A renormalized lower bound for the spin-1 Ising chain with a field along z and biquadratic exchange

Each site n ∈ ℤ has a spin Sₙ of length 1 (ħ = 1), and

H = Σₙ [SˣₙSˣₙ₊₁ − 2 Sᶻₙ − 0.5 (Sₙ·Sₙ₊₁)²].

Bound the ground-state energy per site, e, by consistent marginals that a matrix-product tensor compresses.

Bounds are rounded outwards (lower ones down, upper ones up). Gaps come from the printed numbers.

Take the matrix-product state with A(+) = [[10, 0], [0, −3]], A(0) = [[0, 5], [−5, 0]] and A(−) = [[2, 0], [0, −2]]. On the entries 11, 12, 22 of a symmetric M, its transfer map M → ΣAMAᵀ is [[104, 0, 25], [0, −59, 0], [25, 0, 13]], with leading eigenvalue (117 + √10781)/2 ≈ 110.42. Contracting with the fixed point [[0.796, 0], [0, 0.204]] (shown rounded) on both sides gives ⟨SˣₙSˣₙ₊₁⟩ = −0.3395, ⟨Sᶻₙ⟩ = 0.8185 and ⟨(Sₙ·Sₙ₊₁)²⟩ = 1.3321, so e ≤ −2.6425. Bond dimension χ = 48 gives e ≤ −2.64865. The best product state found has −2.55742, which puts the correlation energy at about 0.09123. Gaps to −2.64865, in brackets below, are fractions of that.

Minimizing the energy over density matrices of a window whose left and right marginals agree gives e ≥ −2.964 on 2 sites (346%), −2.709 on 3 (66%), −2.677 on 4 (31%) and −2.664 on 5 (17%), the last in 2 s.

Beyond four sites, keep only ω = (1⊗W⊗1)ρ(1⊗W⊗1)ᵀ, of side 9χ², where W sends the inner spins to the product of their matrices: ++ → [[100, 0], [0, 9]], +0 → [[0, 50], [15, 0]], +− → [[20, 0], [0, 6]], 0+ → [[0, −15], [−50, 0]], 00 → [[−25, 0], [0, −25]], 0− → [[0, −10], [−10, 0]], −+ → [[20, 0], [0, 6]], −0 → [[0, 10], [10, 0]], −− → [[4, 0], [0, 4]], and so on. If R and L multiply in one more spin's matrix on the right and on the left, the next length's ω′ ⪰ 0 has tr_right ω′ = (1⊗R)ω(1⊗R)ᵀ and tr_left ω′ = (L⊗1)ω(L⊗1)ᵀ. The state is also averaged over the rotation by π about z, which the four-site ρ must respect. The true state meets all these conditions whatever the tensor, so each entry below is a lower bound on e. A column ends when it stalls, closes the gap or grows costly.

sites | side of ρ | the tensor above | a χ = 3 tensor with energy −2.6458
6 | 729 | −2.6582 (10%), 0.3 s | −2.6575 (9.7%), 2 s
8 | 6561 | −2.6531 (4.9%), 0.5 s | −2.6525 (4.2%), 5 s
12 | 3¹² | −2.6505 (2.0%), 1 s | −2.6501 (1.6%), 9 s
16 | 3¹⁶ | −2.6501 (1.6%), 1 s | −2.64960 (1.0%), 15 s
24 | 3²⁴ | −2.6500 (1.5%), 2 s | −2.64951 (0.94%), 27 s
32 | 3³² | −2.6500 (1.5%), 3 s | not run

Compression leaves a gap of 0.00086 at best in this table, 18 times smaller than the 0.01535 of five full sites. A random χ = 2 tensor gives −2.660 (12%) on 12 sites. Altogether −2.64951 ≤ e ≤ −2.64865. The lower bound comes from the table's entry for 24 sites and χ = 3, and the upper from the state with χ = 48, by separate certificates that are not printed.

uncertified mean | optimum on 24 sites, χ = 3 | a trial state of large χ
SˣₙSˣₙ₊₁ | −0.4091 | −0.4020
Sᶻₙ | 0.7574 | 0.7629
(Sₙ·Sₙ₊₁)² | 1.4513 | 1.4417